Two qubits with YY coupling, and one mode with anisotropic coupling

With Pauli matrices X, Y, Z and an untruncated oscillator a, in units of a's quantum,
H = 0.5(Z₁ + Z₂) + 0.25Y₁Y₂ + a†a + [(0.6(X₁ − X₂) − 0.3i(Y₁ − Y₂))a† + h.c.].
Bound the ground energy E from below, by sums of squares and by constraints on the ground state's moments.

Bounds are rounded outwards (lower ones down, upper ones up). Gaps and percentages come from the printed numbers, unless stated otherwise.

H is real and commutes with Z₁Z₂(−1)^(a†a) and the relabelling (2 → 1, 1 → 2, a → −a). A Ritz state with up to 12 quanta gives E ≤ −1.66369, which is S ≈ 0.633 below the uncoupled level at −1.031. Dropping the square A†A with A = 0.6(X₁ − X₂) − 0.3i(Y₁ − Y₂) + a leaves −0.9 + 0.14(Z₁ + Z₂) + 0.72X₁X₂ + 0.43Y₁Y₂, so E ≥ −2.0500, a gap of 0.61 S.

Any other squares A†A may be dropped too, if what remains acts on the qubits alone. Letting A combine a, a† and qubit operators of the same symmetry gives −1.7992, closing 65% of that gap. Further terms in A, the best pair first, with the runners-up in brackets:
Z₁Z₂a and Z₁Z₂a†: −1.6973, 91% closed (in their place, the pair with Y₁Y₂a would reach about −1.7159 and that with X₁X₂a −1.7844).

Rounded, such a certificate is H = R + Σ Qᵢⱼvᵢ†vⱼ, with Q positive semidefinite and given by its lower triangle:
v = (X₁ − X₂, i(Y₁ − Y₂), X₁Z₂ − Z₁X₂, i(Y₁Z₂ − Z₁Y₂), a, a†, Z₁Z₂a, Z₁Z₂a†),
Q = [0.189; −0.082, 0.079; 0.023, −0.054, 0.079; −0.047, 0.023, −0.082, 0.189; 0.283, −0.13, 0.02, −0.017, 0.469; 0.017, 0.02, −0.02, −0.017, 0, 0.031; −0.017, 0.02, −0.13, 0.283, 0.031, 0, 0.469; −0.017, −0.02, 0.02, 0.017, 0, −0.031, 0, 0.031].
Expanding reproduces H's terms with oscillators, here up to adjoints and relabelling:
X₁a: 0.283 + 0.017 + 0.283 + 0.017 = 0.6
iY₁a: 0.13 + 0.02 + 0.13 + 0.02 = 0.3
a†a: 0.469 + 0.031 + 0.469 + 0.031 = 1
X₁Z₂a: 0.02 − 0.02 + 0.02 − 0.02 = 0
iY₁Z₂a: 0.017 − 0.017 + 0.017 − 0.017 = 0
Z₁Z₂a†a: 2·0.031 − 2·0.031 = 0
What remains is R = −1.134 + 0.08(Z₁ + Z₂) + 0.54X₁X₂ + 0.378Y₁Y₂ − 0.342Z₁Z₂, whose lowest eigenvalue gives E ≥ −1.71. This short version closes 88% of the first gap.

Allowing every A that is linear in the oscillator is the same as minimizing ⟨H⟩ over moments of degree 2 with all ⟨A†A⟩ ≥ 0, and gives −1.6973. An eigenstate also has ⟨[H, O]⟩ = 0, which that optimum violates. Of the most violated cases, these four gain most, with shares from unrounded bounds:
[H, X₁a] = −0.6 − 0.3Z₁ + 0.6X₁X₂ − 0.3iX₁Y₂ − X₁a + iY₁a − 0.5iZ₁Y₂a + 0.6(Z₁a² − Z₁a†a) has the mean 0.098. Imposed alone, it closes 21% of what is left.
[H, X₁Z₂a] = −0.6Z₂ − 0.3(X₁X₂ + Z₁Z₂) + 0.6iX₁Y₂ − X₁Z₂a + iY₁Z₂a + 0.6(X₁X₂a² − X₁X₂a†a + Z₁Z₂a² − Z₁Z₂a†a) + 1.2i(X₁Y₂a² + X₁Y₂a†a) has the mean −0.041. Imposed alone, it closes 3.5% of what is left.
[H, iY₁Z₂a] = −0.3Z₂ − 0.3iY₁X₂ − 0.6(Y₁Y₂ + Z₁Z₂) − 0.5X₂a + X₁Z₂a − iY₁Z₂a + 0.6i(Y₁X₂a² − Y₁X₂a†a) − 1.2(Y₁Y₂a² + Y₁Y₂a†a + Z₁Z₂a² + Z₁Z₂a†a) has the mean 0.098. Imposed alone, it closes under 1% of what is left.
[H, iY₁a] = −0.3 − 0.6Z₁ + 0.6iY₁X₂ + 0.3Y₁Y₂ + X₁a − iY₁a − 1.2(Z₁a² + Z₁a†a) has the mean −0.041. Imposed alone, it closes under 1% of what is left.
A ground state has ⟨O†[H, O]⟩ ≥ 0 as well, since O cannot lower its energy. One case limits the fourth moment:
O = a²: ⟨1.2(X₁a†²a − X₂a†²a) − 0.6i(Y₁a†²a − Y₂a†²a) + 2a†²a²⟩ ≤ 0.

In the table O runs over the products whose commutator fits the degree, and ⟨Oᵢ†[H, Oⱼ]⟩ is a positive matrix.
constraints | moments | lower bound | gap/S | time
degree 2: squares | 19 | −1.6973 | 0.053 | 10 ms
and [H, O] | 19 | −1.6876 | 0.038 | 20 ms
and O†[H, O] | 19 | −1.6876 | 0.038 | 40 ms
degree 4: squares alone | 44 | −1.6973 | 0.053 | 40 ms
and O†[H, O] for O = a² | 44 | −1.6683 | 0.0073 | 30 ms
and [H, O] | 44 | −1.6655 | 0.0029 | 30 ms
and O†[H, O] | 44 | −1.66386* | 2.7e-4 | 0.1 s
*Proved, but the solver was too inaccurate to tell whether these constraints give more.
Squares of degree 4 alone gain nothing, as their quartic terms cannot cancel. The solver's residuals are bounded with the ground state's ‖aᵏψ‖ ≤ 1.8ᵏ, which follows from taking those powers for O. Maximizing ⟨H⟩ under the last row's constraints gives E ≤ −1.651 with no trial state.

With ⟨H⟩ held below the Ritz bound, the sixth row encloses these moments of the equal mixture of ground states:
moment | first row's optimum (uncertified) | proved
⟨Z₁⟩ | −0.307 | [−0.331, −0.324]
⟨Y₁Y₂⟩ | −0.268 | [−0.22, −0.20]
⟨X₁a⟩ | −1.000 | [−0.98, −0.96]
⟨iY₁a⟩ | −0.087 | [−0.067, −0.060]
⟨a²⟩ | 1.148 | [1.11, 1.14]
⟨a†a⟩ | 1.183 | [1.10, 1.13]